Testing the harmonic approximation for a cosh-type well on the line

(a) A particle on the line has H = −d²/dx² + V with V = (1/4) cosh⁴x + (1/2) cosh²x − 36 sech⁴x (ħ²/2m = 1). E₀ is its lowest energy. Let C be the estimate of E₀ from the harmonic approximation at the minimum of V. Prove or refute the claim E₀ ≥ C.
(b) As in (a), with V = (1/2) cosh⁴x + (1/2) cosh²x − 36 sech⁴x.
(c) As in (a), with V = 2 cosh⁴x + (1/2) cosh²x − 36 sech⁴x.

Bounds are rounded outwards (lower ones down, upper ones up), and in the proof C is rounded towards E₀. Gaps and percentages come from the rounded numbers as printed.

(a) The ground state has no node, so work among even states. Put y = sech²x ∈ (0, 1], so that y′ = −2y tanh x, tanh²x = 1 − y and V = 1/(4y²) + 1/(2y) − 36y².

V is least at x = 0, where V ≈ −141/4 + 73x², a 1-dimensional oscillator. So C = −141/4 + √73 > −26.706.

The state ψ = (sech x)^a has ⟨yⁿ⁺¹⟩/⟨yⁿ⟩ = 2(a + n)/(2a + 2n + 1), and kinetic energy a²/(2a + 1). So ⟨H⟩ = a²/(2a + 1) + (2a − 1)(2a − 3)/(16(a − 1)(a − 2)) + (2a − 1)/(4(a − 1)) − 144a(a + 1)/((2a + 1)(2a + 3)), which has a minimum near a = 7.41, and a = 7 gives E₀ ≤ 49/15 + 143/480 + 13/24 − 2688/85 = −74847/2720 < −27.517. That is less than C, so the claim is false.

A valid lower bound. For real W(x), integrating ‖ψ′ + Wψ‖² by parts gives H = A†A + U, with A = d/dx + W and U = V + W′ − W². As A†A ≥ 0, E₀ ≥ inf U, and a number lies under U if the difference can be written with no negative term. With W = ay tanh x, U = 1/(4y²) + 1/(2y) − 2ay + (−a² + 3a − 36)y² + a²y³, and inf U is largest near a = 7.37. For W = (23y/3) tanh x,
  W′ = 23y² − 46y/3 and W² = 529y²/9 − 529y³/9
  U = 1/(4y²) + 1/(2y) − 46y/3 − 646y²/9 + 529y³/9
  y²(U + 85/3) = 1/4 + y/2 + 85y²/3 − 46y³/3 − 646y⁴/9 + 529y⁵/9 = y(y − 11/12)²(179/144 + 1943y/54 + 529y²/9) + (1469/3888)(y − 2/3)² + (359/4374 − 7603y/186624) ≥ 0
so E₀ ≥ −85/3 > −28.334.

So −28.334 ≤ E₀ ≤ −27.517, a gap of 11% of the zero-point energy (7.72). Numerically (uncertified) E₀ ≈ −27.5307. On the same scale the lower bound misses it by 10%, and the upper by 0.18%. C ≈ −26.7060 lies above the numerical E₀ by 11% of that scale.

(b) Put y = sech²x ∈ (0, 1], so that y′ = −2y tanh x, tanh²x = 1 − y and V = 1/(2y²) + 1/(2y) − 36y².

V is least at x = 0, where V ≈ −35 + (147/2)x², a 1-dimensional oscillator. So C = −35 + √(147/2) = 7√6/2 − 35 > −26.4268.

The state ψ = (sech x)^a has ⟨yⁿ⁺¹⟩/⟨yⁿ⟩ = 2(a + n)/(2a + 2n + 1), and kinetic energy a²/(2a + 1). So ⟨H⟩ = a²/(2a + 1) + (2a − 1)(2a − 3)/(8(a − 1)(a − 2)) + (2a − 1)/(4(a − 1)) − 144a(a + 1)/((2a + 1)(2a + 3)), which has a minimum near a = 7.48, and a = 7 gives E₀ ≤ 49/15 + 143/240 + 13/24 − 2688/85 = −22211/816 < −27.2193. That is less than C, so the claim is false.

A valid lower bound. With W = (a + by) tanh x, U = 1/(2y²) + 1/(2y) − a² + (a² − 2ab + a − 2b)y + (2ab − b² + 3b − 36)y² + b²y³, and inf U is largest near a = 5.93 and b = 1.83. For W = (148/25 + 46y/25) tanh x,
  W′ = 56y/25 + 138y²/25 and W² = 21904/625 − 8288y/625 − 92y²/5 − 2116y³/625
  U = 1/(2y²) + 1/(2y) − 21904/625 + 9688y/625 − 302y²/25 + 2116y³/625
  y²(U + 681/25) = 1/2 + y/2 − 4879y²/625 + 9688y³/625 − 302y⁴/25 + 2116y⁵/625 = (1 − y)[(1 − y)[(y − 7/8)²(77/125 + 2116y/625) + (1039/40000 − 33y/2000)] + 3/1250] ≥ 0
so E₀ ≥ −681/25 = −27.24.

So −27.2400 ≤ E₀ ≤ −27.2193, a gap of 0.27% of the zero-point energy (7.76). Numerically (uncertified) E₀ ≈ −27.23594. On the same scale the lower bound misses it by 0.052%, and the upper by 0.21%. C ≈ −26.42679 lies above the numerical E₀ by 10% of that scale.

(c) Put y = sech²x ∈ (0, 1], so that y′ = −2y tanh x, tanh²x = 1 − y and V = 2/y² + 1/(2y) − 36y².

V is least at x = 0, where V ≈ −67/2 + (153/2)x², a 1-dimensional oscillator. So C = −67/2 + √(153/2) = 3√34/2 − 67/2 > −24.7536.

The state ψ = (sech x)^a has ⟨yⁿ⁺¹⟩/⟨yⁿ⟩ = 2(a + n)/(2a + 2n + 1), and kinetic energy a²/(2a + 1). So ⟨H⟩ = a²/(2a + 1) + (2a − 1)(2a − 3)/(2(a − 1)(a − 2)) + (2a − 1)/(4(a − 1)) − 144a(a + 1)/((2a + 1)(2a + 3)), which has a minimum near a = 7.85, and a = 8 gives E₀ ≤ 64/17 + 65/28 + 15/28 − 10368/323 = −57604/2261 < −25.4772. That is less than C, so the claim is false.

A valid lower bound. With W = a tanh x, U = 2/y² + 1/(2y) − a² + (a² + a)y − 36y², and inf U is largest near a = 7.70. For W = (23/3) tanh x,
  W′ = 23y/3 and W² = 529/9 − 529y/9
  U = 2/y² + 1/(2y) − 529/9 + 598y/9 − 36y²
  y²(U + 155/6) = 2 + y/2 − 593y²/18 + 598y³/9 − 36y⁴ = (1 − y)[36y(y − 1/2)² + (50/9)(y − 3/5)² + y/6] ≥ 0
so E₀ ≥ −155/6 > −25.8334.

So −25.8334 ≤ E₀ ≤ −25.4772, a gap of 4.4% of the zero-point energy (8.02). Numerically (uncertified) E₀ ≈ −25.47919. On the same scale the lower bound misses it by 4.4%, and the upper by 0.025%. C ≈ −24.75357 lies above the numerical E₀ by 9.0% of that scale.